A local average in the Ising antiferromagnet in a field on the NbO net with two types of bond

The infinite NbO net has sites A, B and C in each cell (x,y,z). With a bare letter meaning cell 0, the bonds of type 1 are the translates of A–B, A–B(−1,−1,0), A–C, A–C(−1,0,−1) and B–C(0,1,0); those of type 2 are the translates of B–C(0,0,−1). Each site has a spin + or −, and δᵢⱼ is 1 for equal spins and 0 otherwise, while uᵢ is 1 for + and 0 for −. The Boltzmann weight has a factor (2/3)^δᵢⱼ for each bond of type 1, (1/3)^δᵢⱼ for each bond of type 2 and 5^uᵢ for each site. Up to a shift of the energy's zero, that is H = −ΣJσᵢσⱼ − hΣσᵢ with βJ₁ = −0.203, βJ₂ = −0.549 and βh = 0.805. Bound ⟨uᵢ⟩ on site C, averaged over the lattice's symmetries, in any periodic Gibbs state.

Bounds are rounded outwards (lower ones down, upper ones up), and the gaps between them come from the printed numbers.

Averaging over lattice symmetries keeps a state Gibbs. In a Gibbs state any finite set of free sites has Boltzmann probabilities given its boundary (the Dobrushin–Lanford–Ruelle equations), but the boundary's distribution is unknown. So any quantity's average lies between its least and greatest conditional mean, and terms that average to zero by symmetry may be added to it first. The tables give these conditional means, with one boundary state for each distinct row of means, and in each ⟨X⟩ is the wanted average.

Let site 0 = B be free, with the boundary 1 = A, 2 = A(1,1,0), 3 = C(0,1,0), 4 = C(0,0,−1). Take X = u₀, Y = (u₃ + u₄)/2 and V = u₃. By symmetry ⟨X⟩ = ⟨Y⟩ and ⟨X⟩ = ⟨V⟩.
boundary | odds +:− | X | Y | V | X − (13/27)(X − Y) + (2/17)(X − V) | X − (4/11)(X − Y) + (1/12)(X − V)
++++ | 40:81 | 40/121 | 1 | 1 | 1181/2057 | 0.518
+++− | 40:9 | 40/49 | 1/2 | 1 | 0.642 | 0.686
++−+ | 10:9 | 10/19 | 1/2 | 0 | 0.576 | 0.561
++−− | 10:1 | 10/11 | 0 | 0 | 0.578 | 0.654
+−++ | 10:9 | 10/19 | 1 | 1 | 0.699 | 0.659
+−+− | 10:1 | 10/11 | 1/2 | 1 | 0.701 | 0.753
+−−+ | 5:2 | 5/7 | 1/2 | 0 | 0.695 | 0.696
+−−− | 45:2 | 45/47 | 0 | 0 | 0.609 | 0.689
−−++ | 5:2 | 5/7 | 1 | 1 | 0.818 | 367/462
−−+− | 45:2 | 45/47 | 1/2 | 1 | 0.732 | 0.788
−−−+ | 45:8 | 45/53 | 1/2 | 0 | 0.781 | 0.793
−−−− | 405:8 | 405/413 | 0 | 0 | 0.624 | 0.706
X − (13/27)(X − Y) + (2/17)(X − V) is least at ++++, so ⟨X⟩ ≥ 1181/2057. X − (4/11)(X − Y) + (1/12)(X − V) is greatest at −−++, so ⟨X⟩ ≤ 367/462.

Let sites 0 = B(−1,−1,0) and 1 = A be free, with the boundary 2 = A(−1,−1,0), 3 = C(−1,0,0), 4 = C(−1,−1,−1), 5 = B, 6 = C, 7 = C(−1,0,−1). Take X = u₀, Y = u₄, V = u₃ and W = (u₃ + u₄ + u₅ + u₆ + u₇)/5. By symmetry ⟨X⟩ = ⟨Y⟩, ⟨X⟩ = ⟨V⟩ and ⟨X⟩ = ⟨W⟩.
boundary | odds ++:+−:−+:−− | X | Y | V | W | X − (9/28)(X − Y) − (3/50)(X − V) + (2/53)(X − W) | X − (12/47)(X − Y) − (7/55)(X − V) + (1/17)(X − W)
++++++ | 800:810:1620:729 | 0.407 | 1 | 1 | 1 | 0.611 | 0.599
+++++− | 200:90:405:81 | 145/388 | 1 | 1 | 4/5 | 0.597 | 0.588
++++−− | 200:40:405:36 | 80/227 | 1 | 1 | 3/5 | 0.590 | 0.586
+++−−− | 1800:160:3645:144 | 0.341 | 1 | 1 | 2/5 | 0.590 | 0.590
++−+++ | 800:810:180:81 | 0.861 | 0 | 1 | 4/5 | 0.595 | 0.662
++−++− | 200:90:45:9 | 145/172 | 0 | 1 | 3/5 | 0.591 | 0.662
++−+−− | 200:40:45:4 | 240/289 | 0 | 1 | 2/5 | 0.590 | 0.665
++−−−− | 1800:160:405:16 | 0.823 | 0 | 1 | 1/5 | 0.593 | 0.672
+−++++ | 400:405:360:162 | 0.6066 | 1 | 0 | 4/5 | 0.689 | 0.618
+−+++− | 100:45:90:18 | 145/253 | 1 | 0 | 3/5 | 0.675 | 0.608
+−++−− | 50:10:45:4 | 60/109 | 1 | 0 | 2/5 | 0.668 | 0.604
+−+−−− | 450:40:405:16 | 490/911 | 1 | 0 | 1/5 | 0.667 | 0.607
+−−+++ | 400:405:40:18 | 805/863 | 0 | 0 | 3/5 | 0.58956 | 0.595
+−−++− | 100:45:10:2 | 145/157 | 0 | 0 | 2/5 | 0.591 | 0.601
+−−+−− | 450:90:45:4 | 540/589 | 0 | 0 | 1/5 | 0.594 | 0.608
+−−−−− | 4050:360:405:16 | 0.913 | 0 | 0 | 0 | 0.599 | 0.617
−+++++ | 400:405:360:162 | 0.6066 | 1 | 1 | 1 | 0.742 | 0.7340
−++++− | 100:45:90:18 | 145/253 | 1 | 1 | 4/5 | 0.727 | 0.723
−+++−− | 50:10:45:4 | 60/109 | 1 | 1 | 3/5 | 0.720 | 0.720
−++−−− | 450:40:405:16 | 490/911 | 1 | 1 | 2/5 | 0.719 | 0.723
−+−+++ | 400:405:40:18 | 805/863 | 0 | 1 | 4/5 | 0.642 | 0.711
−+−++− | 100:45:10:2 | 145/157 | 0 | 1 | 3/5 | 0.644 | 0.717
−+−+−− | 450:90:45:4 | 540/589 | 0 | 1 | 2/5 | 0.647 | 0.724
−+−−−− | 4050:360:405:16 | 0.913 | 0 | 1 | 1/5 | 0.652 | 0.733
−−++++ | 400:405:160:72 | 0.776 | 1 | 0 | 4/5 | 0.801 | 0.733
−−+++− | 100:45:40:8 | 145/193 | 1 | 0 | 3/5 | 0.792 | 0.728
−−++−− | 225:45:90:8 | 135/184 | 1 | 0 | 2/5 | 0.788 | 0.728
−−+−−− | 2025:180:810:32 | 0.724 | 1 | 0 | 1/5 | 0.789 | 0.733
−−−+++ | 3600:3645:160:72 | 0.969 | 0 | 0 | 3/5 | 0.613 | 0.620
−−−++− | 900:405:40:8 | 435/451 | 0 | 0 | 2/5 | 0.618 | 0.629
−−−+−− | 2025:405:90:8 | 0.961 | 0 | 0 | 1/5 | 0.623 | 0.638
−−−−−− | 18225:1620:810:32 | 0.9593 | 0 | 0 | 0 | 0.630 | 0.649
X − (9/28)(X − Y) − (3/50)(X − V) + (2/53)(X − W) is least at +−−+++, so ⟨X⟩ ≥ 0.5895. X − (12/47)(X − Y) − (7/55)(X − V) + (1/17)(X − W) is greatest at −+++++, so ⟨X⟩ ≤ 0.7340.

Using every such identity gives a linear program for the boundary states' probabilities. Each row below adds one set of free sites, which replaces any that it contains. Gaps are relative to |⟨uᵢ⟩ − 1/2|, the distance from random states, which is 0.135 at the last row's midpoint.
region added | unknowns | ⟨uᵢ⟩ ≥ | ⟨uᵢ⟩ ≤ | gap | time
each single site | 18 | 0.594 | 0.664 | 52% | <0.01 s
C(0,0,−1), B | 27 | 0.617 | 0.652 | 26% | <0.01 s
B, C(0,1,0) | 48 | 0.621 | 0.651 | 22% | 0.01 s
B(−1,−1,0), A | 90 | 0.626 | 0.645 | 14% | 0.02 s
B, C(0,1,0), B(0,1,1) | 168 | 0.628 | 0.643 | 11% | 0.03 s
B(−1,−1,0), A, B | 228 | 0.628 | 0.642 | 10% | 0.04 s
C(0,0,−1), B, C(0,1,0), B(0,1,1) | 318 | 0.629 | 0.641 | 8.9% | 0.06 s
B, C(0,1,0), B(0,1,1), C(0,2,1), B(0,2,2) | 1,548 | 0.629 | 0.641 | 8.9% | 5 s

In row 6, the range is [0.368, 0.908] from one region and its own symmetries alone, [0.615, 0.654] with identities between single sites and [0.628, 0.642] with those between pairs. With the weight (2/3)^(δᵢⱼ) changed to w^(δᵢⱼ), row 6 gives [0.516, 0.669] at w = 1/3, [0.578, 0.627] at w = 1/2, [0.664, 0.668] at w = 4/5 and [0.683, 0.685] at w = 7/8.